Ground-state phase diagram of the Ising model on the checkerboard lattice

The infinite checkerboard lattice consists of the integer points (x, y) with x + y odd, with metric R² = x² + y². Only symmetries that also keep the grid of points with x and y both even count. Each site has a spin σ = ±1, and H = Σ J σᵢσⱼ + Σ Y σᵢσⱼσₖσₗ, counting each pair once, with couplings labelled by symmetry class. Y acts on every image of the square (0,−1), (−1,0), (1,0), (0,1) (1/2 per site).

class | R² | example | pairs per site
1 | 2 | (1,0) to (0,1) | 2
2 | 4 | (−1,0) to (1,0) | 1
4 | 10 | (3,0) to (0,1) | 4

Bound the ground-state energy per site, E₀, for all real J₁, J₂, J₄ and Y.

With spatial averages C = ⟨σᵢσⱼ⟩ and U = ⟨σᵢσⱼσₖσₗ⟩, the energy per site is E = 2J₁C₁ + J₂C₂ + 4J₄C₄ + (1/2)YU. An inequality that holds in every state of a small cluster can be averaged over all the cluster's symmetry images. That makes it a linear constraint on these moments in any configuration, periodic or not. Below, a, b, c, … are the values on a cluster's sites, in order, and brackets give the classes of their pairs.

On the triangle a (1,0), b (3,0), c (0,1) [ac in class 1; ab in 2; bc in 4], ⟨(b+c−a)²⟩ = 3 − 2C₁ − 2C₂ + 2C₄ ≥ 1, as the sum is odd, so L₁ = 1 − C₁ − C₂ + C₄ ≥ 0.
On the triangle a (0,−1), b (3,0), c (0,1) [ac in 2; ab, bc in 4], (a−b+c)² ≥ 1 gives L₂ = 1 + C₂ − 2C₄ ≥ 0.
On the sites of L₂, (a+b+c)² ≥ 1 gives L₃ = 1 + C₂ + 2C₄ ≥ 0.
On the sites of L₁, (a−b+c)² ≥ 1 gives L₄ = 1 + C₁ − C₂ − C₄ ≥ 0.
On the square a (0,−1), b (−1,0), c (1,0), d (0,1), add these lines, whose means follow the arrows:
  −(ad + bc) → −2C₂
  abcd → U
Over 2⁴ states the least sum is −1, so L₅ = 1 − 2C₂ + U ≥ 0.
On the square a (0,−1), b (−1,0), c (1,0), d (0,1) [ab, ac, bd, cd in 1; ad, bc in 2; abcd in U], ⟨(1−a)(1+b)(1+c)(1−d) + (1+a)(1−b)(1−c)(1+d)⟩ = 2 − 8C₁ + 4C₂ + 2U, so L₆ = 1 − 4C₁ + 2C₂ + U ≥ 0.
On the sites of L₆, ⟨(1−a)(1−b)(1−c)(1−d) + (1+a)(1+b)(1+c)(1+d)⟩ = 2 + 8C₁ + 4C₂ + 2U, so L₇ = 1 + 4C₁ + 2C₂ + U ≥ 0.
On a (0,−1), b (−1,0), c (1,0), d (−2,1), e (0,1), f (1,2), add:
  ac + be − (ab + ce) − 2(bd + ef) → −4C₁
  −(ae + bc) → −2C₂
  4df + 2(af + cd) → 8C₄
  2cf − 2de → 0, in a further class 2′, with R² = 4
  2ad − 2bf → 0, in a further class 3, with R² = 8
  abce → U
Over 2⁶ states the least sum is −5, so L₈ = 5 − 4C₁ − 2C₂ + 8C₄ + U ≥ 0.
On the sites of L₈, add:
  2(bd + ef) + ab + ce − (ac + be) → 4C₁
  −(ae + bc) → −2C₂
  −2(af + cd) − 4df → −8C₄
  2cf − 2de → 0, in class 2′
  2ad − 2bf → 0, in class 3
  abce → U
Over 2⁶ states the least sum is −5, so L₉ = 5 + 4C₁ − 2C₂ − 8C₄ + U ≥ 0.

These, with the obvious 1 − U ≥ 0, enclose a polytope with 9 vertices. As E is linear, its least value at a vertex bounds E₀ from below.

vertex | k with Lₖ = 0 | C₁ | C₂ | C₄ | U | E
I | 1, 2, 4, 5, 6, 9 | 1 | 1 | 1 | 1 | (4J₁ + 2J₂ + 8J₄ + Y)/2
II | 1, 3, 4, 5, 7, 8 | −1 | 1 | −1 | 1 | (2J₂ + Y − 4J₁ − 8J₄)/2
III | 2, 3, 6, 7 | 0 | −1 | 0 | 1 | (Y − 2J₂)/2
IV | 1, 5, 6, 8 | 1/3 | 1/3 | −1/3 | −1/3 | (4J₁ + 2J₂ − 8J₄ − Y)/6
V | 4, 5, 7, 9 | −1/3 | 1/3 | 1/3 | −1/3 | (2J₂ + 8J₄ − 4J₁ − Y)/6
VI | 1, 3, 6, 8 | 1/2 | 0 | −1/2 | 1 | (2J₁ − 4J₄ + Y)/2
VII | 2, 5, 6, 7, 9 | 0 | 0 | 1/2 | −1 | (4J₄ − Y)/2
VIII | 3, 5, 6, 7, 8 | 0 | 0 | −1/2 | −1 | (−4J₄ − Y)/2
IX | 2, 4, 7, 9 | −1/2 | 0 | 1/2 | 1 | (4J₄ + Y − 2J₁)/2

Periodic structures realize these:
I: σ = +1 everywhere.
II: σ = −1 only where x ≡ 1 mod 2 (2-site cell).
III: σ = −1 only where x − y ≡ 1 mod 4 (4-site √2×√2 cell).
IV: σ = −1 only where y ≡ 0, 1, 2 mod 6 (6-site cell).
V: σ = −1 only where y ≡ 0 mod 3 (6-site cell).
VI: σ = −1 only where x − y ≡ 1, 3 mod 8 (8-site cell).
VII: σ = +1 only where 3x + y ≡ 1 mod 8 (8-site cell).
VIII: σ = −1 only at (1,0), (0,1), (1,2), (1,4), with periods (2,2), (4,−4) (8-site cell).
IX: σ = −1 only where 3x + y ≡ 1, 3 mod 8 (8-site cell).

As all 9 are realized, the bound is always exact. A realized vertex is a ground state wherever no adjacent vertex (in brackets) is lower, for example:
VII: 2J₁ + J₂ + 2J₄ + Y ≥ 0 (I), Y ≥ J₂ + 2J₄ (III), J₂ + Y ≥ 2J₁ + 2J₄ (V), J₄ ≤ 0 (VIII), Y ≥ J₁ (IX).
VIII: J₂ + Y ≥ 2J₁ + 2J₄ (II), 2J₄ + Y ≥ J₂ (III), 2J₁ + J₂ + 2J₄ + Y ≥ 0 (IV), J₁ + Y ≥ 0 (VI), J₄ ≥ 0 (VII).
IX: 3J₁ + J₂ + 2J₄ ≥ 0 (I), J₂ ≥ J₁ + 6J₄ (II), J₁ ≥ J₂ + 2J₄ (III), J₁ + J₂ ≥ 2J₄ + 2Y (V), J₁ ≥ Y (VII).

The last table starts from the box in which each moment has its own range, and admits the Lₖ by cluster size. It counts the region's vertices and those that a structure realizes. The searches whose results were kept took 0.1 s, with candidate clusters and inequalities already listed.

inequalities | vertices | realized | relative volume
none | 16 | 2 | 14.4
up to 3 sites | 12 | 2 | 4.00
up to 4 sites | 9 | 7 | 1.02
up to 6 sites | 9 | 9 | 1.00